Ising model on the spinel cation lattice, with J₁, J₂, J₃, J₅ and h

The infinite spinel cation lattice has sites (1,1,−3), (3,−1,−1) of type A and (0,0,0), (2,2,0), (2,0,2), (0,2,2) of type B, repeated with periods (4,4,0), (4,0,4) and (0,4,4), with metric R² = x² + y² + z². Each site has a spin σ = ±1, and H = Σ J σᵢσⱼ − Σ h σᵢ, counting each pair once, with couplings labelled by symmetry class.

class | R² | example | pairs per site
1 | 8 | (0,0,0) to (2,2,0), B–B | 2
2 | 11 | (−3,1,1) to (0,0,0), A–B | 4
3 | 12 | (−1,3,−1) to (−3,1,1), A–A | 2/3
5 | 27 | (5,1,1) to (0,0,0), A–B | 4

Bound the ground-state energy per site, E₀, for (J₁, J₂, J₃, J₅, h) = (10, 5, −5, 3, 1), (5, 2, 1, 1, 21) and (6, −1, 5, −2, 8).

With spatial averages M = ⟨σ⟩ and C = ⟨σᵢσⱼ⟩, the energy per site is E = 2J₁C₁ + 4J₂C₂ + (2/3)J₃C₃ + 4J₅C₅ − (1/3)hM_A − (2/3)hM_B. An inequality that holds in every state of a small cluster can be averaged over all the cluster's symmetry images. That makes it a linear constraint on these moments in any configuration, periodic or not. Below, a, b, c, … are the values on a cluster's sites, in order, and brackets give the classes of their pairs. Each step adds a constraint that the last optimum violates, and minimizes E again. The steps were picked from a wider search, with the final certificate known.

For (10, 5, −5, 3, 1), E = −(1/3)M_A − (2/3)M_B + 20C₁ + 20C₂ − (10/3)C₃ + 12C₅. Term by term, E ≥ −169/3 at the moments (M_A, M_B, C₁, C₂, C₃, C₅) = (1, 1, −1, −1, 1, −1).
On the pair a (0,0,0), b (5,1,1) [types BA; in class 5], L₁ = ⟨(1−a)(1−b)⟩ = 1 − M_A − M_B + C₅ ≥ 0. It was −2 at the last optimum; now linear programming gives E ≥ −167/3 at (−1, 1, −1, −1, 1, −1).
On (0,0,0), (2,2,0) [types BB; in class 1], L₂ = ⟨(1−a)(1−b)⟩ = 1 − 2M_B + C₁ ≥ 0. It was −2; now E ≥ −166/3 at (0, 0, −1, −1, 1, −1).
On the triangle a (0,0,0), b (−3,1,1), c (0,2,2) [types BAB; ac in class 1; ab, bc in 2], ⟨(a+b+c)²⟩ = 3 + 2C₁ + 4C₂ ≥ 1, as the sum is odd, so L₃ = 1 + C₁ + 2C₂ ≥ 0. It was −2; now E ≥ −106/3 at (0, 0, −1, 0, 1, −1).
On (0,0,0), (5,1,1), (0,2,2) [types BAB; ac in 1; ab, bc in 5], (a+b+c)² ≥ 1 gives L₄ = 1 + C₁ + 2C₅ ≥ 0. It was −2; now E ≥ −71/3 at (1, 0, −1, 0, 1, 0).
On (0,0,0), (2,2,0), (2,0,2) [types BBB; all pairs in class 1], (a+b+c)² ≥ 1 gives L₅ = 1 + 3C₁ ≥ 0. It was −2; now E ≥ −21 at (1/3, 1/3, −1/3, −1/3, 1, −1/3).
On the tetrahedron a (0,0,0), b (2,2,0), c (−3,1,1), d (2,0,2) [types BBAB; ab, ad, bd in 1; ac in 2; bc, cd in 5], ⟨(a+b+c+d−1)²⟩ = 5 − 2M_A − 6M_B + 6C₁ + 2C₂ + 4C₅ ≥ 1, so L₆ = 2 − M_A − 3M_B + 3C₁ + C₂ + 2C₅ ≥ 0. It was −4/3; now E ≥ −187/9 at (1, −1/3, −1/3, −1/3, 1, −1/3).
On the regular tetrahedron a (0,0,0), b (2,2,0), c (2,0,2), d (0,2,2) [types BBBB; all pairs in class 1], ⟨(a+b+c+d+1)²⟩ = 5 + 8M_B + 12C₁ ≥ 1, so L₇ = 1 + 2M_B + 3C₁ ≥ 0. It was −2/3; now E ≥ −62/3 at (0, 0, −1/3, −1/3, 1, −1/3).
On a (0,0,0), b (2,2,0), c (−3,1,1), d (2,0,2), e (0,2,2) [types BBABB; ab, ad, ae, bd, be, de in 1; ac, ce in 2; bc, cd in 5], ⟨(a+b+c+d+e)²⟩ = 5 + 12C₁ + 4C₂ + 4C₅ ≥ 1, so L₈ = 1 + 3C₁ + C₂ + C₅ ≥ 0. It was −2/3; now E ≥ −39/2 at (1/2, 0, 0, −1/2, 1, −1/2).
On the sites of L₈, ⟨(a+b+2c+d+e−1)²⟩ = 9 − 4M_A − 8M_B + 12C₁ + 8C₂ + 8C₅ ≥ 1, so L₉ = 2 − M_A − 2M_B + 3C₁ + 2C₂ + 2C₅ ≥ 0. It was −1/2; now E ≥ −58/3 at (1, −1/2, 0, −1/2, 1, −1/2).
The certificate is E + 58/3 = (35/4)L₃ + (19/4)L₄ + (11/6)L₈ + (1/3)L₉ + (10/3)(1 − C₃), in which no term is negative. From above, a search of periodic cells suggests σ = −1 only where x − y − z ≡ 0 mod 8 (6-site cell). Per cell 6 of 12, 18 of 24, 0 of 4 and 18 of 24 pairs are antiparallel, which matches the optimum, so E₀ = −58/3.
Relative to the ordering energy (a uniformly random configuration’s energy minus this one’s), 58/3, the gap went 191%, 188%, 186%, 83%, 22%, 8.6%, 7.5%, 6.9%, 0.86%, 0, and dropping one constraint reopens it to 36% (L₃), 20% (L₄), 6.3% (L₈) or 0.86% (L₉). For general couplings the multipliers are 0 on L₁, (10J₂ + 2J₅ − 2J₁ − h)/4 on L₃, (2J₂ + 10J₅ − 2J₁ − h)/4 on L₄, (6J₁ − 6J₂ − 6J₅ − h)/6 on L₈, h/3 on L₉ and −2J₃/3 on (1 − C₃). Varying h alone, the proof holds for 0 ≤ h ≤ 12. Above 12 the structure is beaten by σ = −1 on type A and σ = +1 on type B, with moments (−1, 1, 1, −1, 1, −1).

For (5, 2, 1, 1, 21), E = −7M_A − 14M_B + 10C₁ + 8C₂ + (2/3)C₃ + 4C₅. With L₁ to L₉, E ≥ −50/3 at (1, 1/2, 0, −1/2, −1, 1/2).
On (0,0,0), (−3,1,1) [types BA; in class 2], L₁₀ = ⟨(1−a)(1−b)⟩ = 1 − M_A − M_B + C₂ ≥ 0. It was −1; now E ≥ −37/3 at (1/3, 1/3, −1/3, −1/3, −1, 1/3).
On (−1,3,−1), (0,0,0), (−3,1,1) [types ABA; ab, bc in 2; ac in 3], (a+b+c)² ≥ 1 gives L₁₁ = 1 + 2C₂ + C₃ ≥ 0. It was −2/3; now E ≥ −12 at (2/3, 1/3, −1/3, 0, −1, 1/3).
On (−1,3,−1), (−3,1,1) [types AA; in class 3], L₁₂ = ⟨(1−a)(1−b)⟩ = 1 − 2M_A + C₃ ≥ 0. It was −4/3; now E ≥ −107/9 at (1/3, 1/3, −1/3, −1/3, −1/3, 1/3).
On a (3,−1,−1), b (0,0,0), c (2,2,0), d (1,−3,1), e (2,0,2) [types ABBAB; bc, be, ce in 1; ab, ac, ae, bd, de in 2; ad in 3; cd in 5], ⟨(a+b+c+d+e−2)²⟩ = 9 − 8M_A − 12M_B + 6C₁ + 10C₂ + 2C₃ + 2C₅ ≥ 1, so L₁₃ = 4 − 4M_A − 6M_B + 3C₁ + 5C₂ + C₃ + C₅ ≥ 0. It was −2; now E ≥ −31/3 at (1, 1/3, −1/3, 1/3, 1, 1/3).
On the sites of L₈, ⟨(a+b+c+d+e−2)²⟩ = 9 − 4M_A − 16M_B + 12C₁ + 4C₂ + 4C₅ ≥ 1, so L₁₄ = 2 − M_A − 4M_B + 3C₁ + C₂ + C₅ ≥ 0. It was −2/3; now E ≥ −29/3 at (1, 0, −1/3, 0, 1, 0).
The certificate is E + 29/3 = (1/3)L₅ + L₆ + L₁₀ + L₁₃ + L₁₄ + (1/3)(1 − C₃). Take σ = −1 only where z ≡ 2 mod 4 (6-site cell). Per cell 8 of 12, 12 of 24, 0 of 4 and 12 of 24 pairs are antiparallel, which matches the optimum, so E₀ = −29/3.
Relative to the ordering energy, 29/3, the gap went 72%, 28%, 24%, 23%, 6.9%, 0, and dropping one constraint reopens it to 6.5% (L₁₃) or 6.9% (L₁₄). Dropping just L₅, L₆ or L₁₀ costs nothing. As C₂ = −(1/4)L₅ − (1/4)L₆ − (13/4)L₁₀ + L₁₃ − (1/2)L₁₄ + (1 − C₃), any configuration within ε of E₀ has −(13/4)ε ≤ C₂ ≤ 3ε.

For (6, −1, 5, −2, 8), E = −(8/3)M_A − (16/3)M_B + 12C₁ − 4C₂ + (10/3)C₃ − 8C₅. With L₁ to L₁₄, E ≥ −190/9 at (0, 1/3, −1/3, 1, −1, 1).
On the sites of L₄, (a−b+c)² ≥ 1 gives L₁₅ = 1 + C₁ − 2C₅ ≥ 0. It was −4/3; now E ≥ −142/9 at (0, 1/3, −1/3, 1, −1, 1/3).
On the sites of L₁₁, (a−b+c)² ≥ 1 gives L₁₆ = 1 − 2C₂ + C₃ ≥ 0. It was −2; now E ≥ −106/9 at (1, 1/3, −1/3, 1, 1, 1/3).
On the sites of L₇, ⟨(a+b+c+d−1)²⟩ = 5 − 8M_B + 12C₁ ≥ 1, so L₁₇ = 1 − 2M_B + 3C₁ ≥ 0. It was −2/3; now E ≥ −10 at (1, 1/2, 0, 1, 1, 1/2).
On the sites of L₆, ⟨(a+b−c+d−1)²⟩ = 5 + 2M_A − 6M_B + 6C₁ − 2C₂ − 4C₅ ≥ 1, so L₁₈ = 2 + M_A − 3M_B + 3C₁ − C₂ − 2C₅ ≥ 0. It was −1/2, but (1, 1/5, −1/5, 1, 1, 2/5) still reaches −10.
On a (1,1,−3), b (0,−2,−2), c (−2,0,−2), d (3,−1,−1), e (−1,3,−1), f (−2,−2,0), g (0,0,0), k (2,2,0), l (1,−3,1), m (−3,1,1), o (2,0,2), p (0,2,2), r (−1,−1,3) [types ABBAABBBAABBA], add these lines, whose means follow the arrows:
  −(a + d + e + l + m + r) → −6M_A
  −(b + c + f + k + o + p) → −6M_B
  3(bc + bf + cf + ko + kp + op) + 2(bg + cg + fg + gk + go + gp) → 30C₁
  −(ab + ac + ak + bd + bl + ce + cm + dk + do + ek + ep + fl + fm + fr + lo + mp + or + pr) − 2(ag + dg + eg + gl + gm + gr) → −30C₂
  2(ad + ae + dl + em + lr + mr) → 12C₃
  −2(ao + ap + be + br + cd + cr + df + ef + kl + km + lp + mo) → −24C₅
Over 2¹³ states the least sum is −24, so L₁₉ = 4 − M_A − M_B + 5C₁ − 5C₂ + 2C₃ − 4C₅ ≥ 0. It was −14/5; now E ≥ −214/23 at (2/23, 7/23, −3/23, −2/23, −19/23, 10/23).
On a (1,1,−3), b (0,−2,−2), c (−2,0,−2), d (3,−1,−1), e (−1,3,−1), f (−2,−2,0), g (0,0,0), k (2,2,0), l (1,−3,1), m (−3,1,1), o (5,1,1), p (1,5,1), r (2,0,2), s (0,2,2), t (−1,−1,3), u (3,3,3), v (1,1,5) [types ABBAABBBAAAABBAAA], add:
  −3(o + p + v) − 6u → −15M_A
  −g − 2(k + r + s) − 4(b + c + f) → −19M_B
  6(bc + bf + cf) + 3(bg + cg + fg + kr + ks + rs) + gk + gr + gs → 39C₁
  −(ak + lr + ms) − 3(dg + eg + gt) → −12C₂
  3(do + ep + ou + pu + tv + uv) → 18C₃
  −(ar + as + kl + km + ls + mr) − 3(be + bt + cd + ct + df + ef + go + gp + gv) → −33C₅
  af + bm + cl − 3gu → 0, in a further class 5′, with R² = 27
Over 2¹⁷ states the least sum is −38, so L₂₀ = 38 − 15M_A − 19M_B + 39C₁ − 12C₂ + 18C₃ − 33C₅ ≥ 0. It was −54/23; now E ≥ −262/29 at (8/29, 10/29, −3/29, 1/29, −13/29, 13/29).
The certificate is E + 262/29 = (20/87)L₁₂ + (30/29)L₁₅ + (110/87)L₁₇ + (1/29)L₁₈ + (15/29)L₁₉ + (10/87)L₂₀. Take σ = −1 only at (0,2,−6), (0,10,−6), (3,11,−5), (0,14,−2), (0,−8,0), (0,0,0), (−2,6,0), (6,6,0), (2,10,0), (0,16,0), (1,−3,1), (5,1,1), (1,5,1), (2,−8,2), (−2,−4,2), (−6,0,2), (0,2,2), (−1,−9,3), (−5,−5,3), (3,11,3), (0,−4,4), (1,1,5), (0,0,8), with periods (4,0,4), (−4,4,8), (4,24,−4) (60-site cell). Per cell 70 of 120, 122 of 240, 32 of 40 and 74 of 240 pairs are antiparallel, and the moments are (1/5, 1/4, −1/6, −1/60, −3/5, 23/60), so −262/29 ≤ E₀ ≤ −133/15. The gap, (30/29)·(1/15) + (1/29)·(1/5) + (15/29)·(1/15) + (10/87)·(1/2) = 73/435, comes from L₁₅ = 1/15, L₁₈ = 1/5, L₁₉ = 1/15 and L₂₀ = 1/2. The search did not close it.
Relative to the ordering energy, 133/15, the gap went 138%, 78%, 33%, 13%, 13%, 4.9%, 1.9%, and dropping one constraint widens it to 3.3% (L₁₂), 15% (L₁₅), 8.6% (L₁₇), 2.0% (L₁₈), 13% (L₁₉) or 4.9% (L₂₀). The simpler choice of σ = −1 only at (1,1,−11), (2,2,−8), (1,5,−7), (0,2,−6), (1,1,−3), (0,−2,−2), (−2,0,−2), (2,0,2), (0,2,2), (3,3,3), (−2,0,6), (−1,3,7), (0,0,8), (3,3,11), (−2,2,12), (0,4,12), (0,0,16), (2,2,16), with periods (4,4,0), (4,−4,0), (4,0,28) (42-site cell) has moments (1/7, 1/7, −5/21, −1/21, −5/7, 1/3), so the certificate's nonzero terms are L₁₅ = 2/21, L₁₈ = 8/21 and L₂₀ = 4/7, and it lies (30/29)·(2/21) + (1/29)·(8/21) + (10/87)·(4/7) = 36/203 above the lower bound.

The searches whose results were kept took 3 s.